The spin of five strongly repelling electrons on a six-site cluster with 10 bonds

The six sites have one orbital each, and the 10 bonds are 1–2–3–4–5–6, 1–4, 1–5, 1–6, 2–4 and 2–5. The Hamiltonian is H = −t Σ hᵢⱼ + U Σ nᵢ↑nᵢ↓, where hᵢⱼ = Σσ (c†ᵢσ cⱼσ + h.c.) hops along a bond. Here t = 1, so energies are in units of t.

This finite Hubbard model holds five electrons, and E(S) is its lowest energy with total spin S. Which spin does the ground state have at large U, and from which U on can that be proved?

Each U that suffices for the proof is rounded up, as are bounds marked ≤. Ratios come from the printed numbers.

The one-electron levels are −3.5616, −1, 0.5616, 1 (twice) and 2. The fully polarized state fills the lowest five, for an energy of −2.0000 at any U. There is one hole, and the product of the matrix elements −t is negative around the loop through sites 1, 2 and 4, so Nagaoka's sign condition fails. Let T be the hopping, P project on states with no doubly occupied site, and Q = 1 − P. At U = ∞ only PTP is left.

S | multiplets in P | in Q | lowest of T | lowest of PTP
1/2 | 30 | 180 | −8.5616 | −2.6180
3/2 | 24 | 60 | −6.5616 | −2.5128
5/2 | 6 | 0 | −2.0000 | −2.0000

The doublet wins at U = ∞, and since that state feels no repulsion, its energy E* ≈ −2.6180 is an upper bound at every U. For another spin, let γ be the height of PTP above E*, and κ the depth of T below E*, so that Q(H − E*)Q ≥ U − κ. With B = QTP, the Schur complement shows that this spin lies above E* once U > κ + ‖B(PTP − E*)⁻¹B†‖, and more crudely once U > κ + ‖B‖²/γ. For S = 3/2 the crude value is about 3.9436 + 14.64/0.1052. Keeping all of QHQ gives the exact U at which the spin passes E*. Each value is rounded up and verified (0.01 s in all), and covers every larger U. S = 5/2 has no states in Q, and stays above E*.

S | κ | γ | ‖B‖² | U that suffices: crude | with the resolvent | with all of QHQ
3/2 | 3.9436 | 0.1052 | 14.64 | 144 | 136 | 131

So the ground state is a doublet for every U ≥ 131. The crude test asks for 1.10 times that, and the resolvent for 1.04 times. The doublet's own energy is lower at finite U, and an upper bound found at one U holds for all smaller U. Using it in place of E* extends the proof a step at a time.

from U | E(1/2) ≤ | first other spin to reach it | proved down to U
131 | −2.7571 | 3/2 | 55.5
55.5 | −2.9416 | 3/2 | 31.1
31.1 | −3.1833 | 3/2 | 19.4
19.4 | −3.4961 | 3/2 | 12.7
12.7 | −3.8973 | 3/2 | 8.34
8.34 | −4.4265 | 3/2 | 5.29
5.29 | −5.1378 | 3/2 | 2.89
2.89 | −6.1825 | 3/2 | 0.65

Together these prove S = 1/2 for all U ≥ 0.65, where we stop. Uncertified values of E(S) − E*, for the spins that depend on U, are:

U | S = 1/2 | S = 3/2
5 | −2.615 | −1.875
10 | −1.564 | −1.092
20 | −0.854 | −0.544
50 | −0.358 | −0.165
100 | −0.182 | −0.032
200 | −0.091 | 0.036
500 | −0.037 | 0.078

Other electron numbers N < 6 go the same way.

N | E* | other S | κ | γ | ‖B‖² | U with the resolvent | with all of QHQ
2 | −5.5209 (S = 0) | 1 | −0.9593 | 0.9593 | 0.00 | 0 | 0
3 | −5.6291 (S = 1/2) | 3/2 | −1.6291 | 1.6291 | 0.00 | 0 | 0
4 | −4.8160 (S = 0) | 1 | 2.7456 | 0.2475 | 16.04 | 65.7 | 59.7
4 | the same | 2 | −1.8160 | 1.8160 | 0.00 | 0 | 0